Sturmian bounds for BeH₄⁷⁺ as a piece of the body-centred cubic lattice

Nuclei 1–5, of charges 1, 1, 1, 4, 1, are fixed at (0,0,1), (1,1,0), (1,1,2), (2,2,3) and (3,3,4), in units of 0.6/√3. An electron in ℝ³, at distances r₁, …, r₅ from them, has H = −½Δ − 1/r₁ − 1/r₂ − 1/r₃ − 4/r₄ − 1/r₅ in atomic units. We enclose its ground energy E.

Bounds are rounded outwards (lower ones down, upper ones up), and the ratios Mv/v up for E's lower bound and down for its upper one. Gaps and percentages of −E come from the printed bounds.

The point group is Cs, and no two sites are equivalent. The table gives the distances Rᵢⱼ, the potential of the other charges Zⱼ, and ⟨H⟩ (rounded up) in each nucleus's own 1s orbital. Distances, overlaps and matrices are shown rounded, but used unrounded.
site | to 1 | to 2 | to 3 | to 4 | to 5 | Σ Zⱼ/Rᵢⱼ | 1s energy
1 | 0 | 0.6 | 0.6 | 1.2 | 1.8 | 7.22 | −5.40
2 | 0.6 | 0 | 0.693 | 1.15 | 1.70 | 7.18 | −5.46
3 | 0.6 | 0.693 | 0 | 0.6 | 1.2 | 10.6 | −6.31
4 | 1.2 | 1.15 | 0.6 | 0 | 0.6 | 5.04 | −12.9
5 | 1.8 | 1.70 | 1.2 | 0.6 | 0 | 8.64 | −5.66
Site 4 gives E ≤ −12.9, and merging all 8 units of charge gives E ≥ −32.

In the inner product of −½Δ + k²/2, k/rᵢ = Σₙ Pᵢₙ/n, where Pᵢₙ projects on the n² Sturmians of shell n about site i (hydrogen orbitals, all with exponent k). So H ≥ −k²/2 exactly when K = Σ ZᵢPᵢₙ/n is at most k (Birman–Schwinger). Past shell N, replacing 1/n by 1/(N+1) raises K and gives a lower bound on E, while replacing it by 0 gives an upper bound. As Σₙ Pᵢₙ = 1, either leaves a finite matrix.

For N = 1, K ≤ 4 + ½Σ ZᵢPᵢ₁, and that sum's nonzero eigenvalues are those of Mᵢⱼ = S(Rᵢⱼ)Zⱼ, with the overlap S(R) = (1+kR)e^(−kR). For a positive v, the top one lies between the least and greatest (Mv)ᵢ/vᵢ (Collatz–Wielandt). At k = 6.1, S(0.6) = 0.120, S(0.693) = 0.076, S(1.15) = 0.0072, S(1.2) = 0.0055 and the rest are under 0.0005. Here are M and a v:
M | 1 | 2 | 3 | 4 | 5 | v | Mv/v
1 | 1 | 0.120 | 0.120 | 0.022 | <0.001 | 1 | 1.285
2 | 0.120 | 1 | 0.076 | 0.029 | <0.001 | 1 | 1.255
3 | 0.120 | 0.076 | 1 | 0.480 | 0.006 | 1 | 2.162
4 | 0.006 | 0.007 | 0.120 | 4 | 0.120 | 2 | 4.127
5 | <0.001 | <0.001 | 0.006 | 0.480 | 1 | 1 | 1.966
So K ≤ 4 + 4.127/2 ≤ 6.1, and E ≥ −18.605.
For the upper bound, K ≥ Σ ZᵢPᵢ₁. At k = 4.15, S(0.6) = 0.289, S(0.693) = 0.219, S(1.15) = 0.049, S(1.2) = 0.041, S(1.70) = 0.0070 and S(1.8) = 0.0048. Here are M and a v:
M | 1 | 2 | 3 | 4 | 5 | v | Mv/v
1 | 1 | 0.289 | 0.289 | 0.164 | 0.005 | 0 | –
2 | 0.289 | 1 | 0.219 | 0.196 | 0.007 | 0 | –
3 | 0.289 | 0.219 | 1 | 1.157 | 0.041 | 1 | 4.513
4 | 0.041 | 0.049 | 0.289 | 4 | 0.289 | 3 | 4.192
5 | 0.005 | 0.007 | 0.041 | 1.157 | 1 | 1 | 4.513
So K reaches 4.192 ≥ 4.15, and E ≤ −8.61125.

More shells, with k tuned, give these bounds in interval arithmetic. Only functions invariant under Cs are needed, as the ground state is positive.
N | functions | tail 8/(N+1) | lower | upper | gap/(−E) | time
1 | 5 | 4 | −18.2 | −8.8 | 72% | 40 ms
2 | 20 | 8/3 | −14.9 | −10.3 | 35% | 40 ms
3 | 50 | 2 | −13.9 | −11.5 | 18% | 40 ms
4 | 100 | 8/5 | −13.5 | −12.2 | 10% | 60 ms
6 | 280 | 8/7 | −13.17 | −12.75 | 3.2% | 0.2 s
8 | 600 | 8/9 | −13.10 | −12.89 | 1.6% | 0.7 s
12 | 1820 | 8/13 | −13.047 | −12.973 | 0.57% | 7.5 s
From N = 8 to 12 the gap falls like N^−2.6. The upper bound passes site 4's −12.9 by N = 12. An uncertified Ritz calculation in 269 Gaussians gives −13.018.

A cut only misprices the weight beyond it. Here, uncertified, are the N = 12 trial state's weights ⟨Pᵢₙ⟩ in percent, the Gaussians' ⟨1/rᵢ⟩ = −∂E/∂Zᵢ, and the same derivative of the N = 2 lower bound.
site | n=1 | 2 | 3 | 4 | 5 | 6 | n>6 | ⟨1/rᵢ⟩ | at N=2
1 | 0.3 | 3.0 | 12.9 | 25.2 | 20.9 | 10.0 | 27.7 | 0.865 | 1.69
2 | 0.4 | 3.6 | 15.1 | 27.0 | 19.3 | 9.2 | 25.4 | 0.901 | 1.69
3 | 10.5 | 32.6 | 31.4 | 9.8 | 5.3 | 2.7 | 7.7 | 1.73 | 2.03
4 | 93.6 | 5.8 | 0.5 | <0.1 | 0.1 | <0.1 | <0.1 | 4.03 | 5.01
5 | 7.0 | 29.9 | 34.9 | 12.2 | 5.4 | 2.8 | 7.8 | 1.61 | 2.01
So ⟨−½Δ⟩ ≈ −13.02 + 0.865 + 0.901 + 1.73 + 4×4.03 + 1.61 ≈ 8.2. Cutting only some sites from 8 shells to 2 drops the lower bound from −13.10 to −13.67 for {1} (4.4% of −E), −13.64 for {2} (4.2%), −13.29 for {5} (1.5%), −13.28 for {3} (1.4%) and −13.10 for {4} (the same to these digits).

Taking one nucleus away, with the others fixed, releases its repulsion less the rise in E:
removed | N | new E | repulsion lost | net energy released
1 | 10 | [−12.190, −12.114] | [7.222, 7.223] | [6.28, 6.44]
2 | 16 | [−12.136, −12.110] | [7.180, 7.181] | [6.24, 6.35]
3 | 10 | [−11.40, −11.28] | [10.610, 10.611] | [8.84, 9.04]
4 | 10 | [−3.7721, −3.7674] | [20.148, 20.149] | [10.868, 10.949]
5 | 10 | [−11.51, −11.39] | [8.644, 8.645] | [6.98, 7.19]
Losing nucleus 4 provably releases most among these.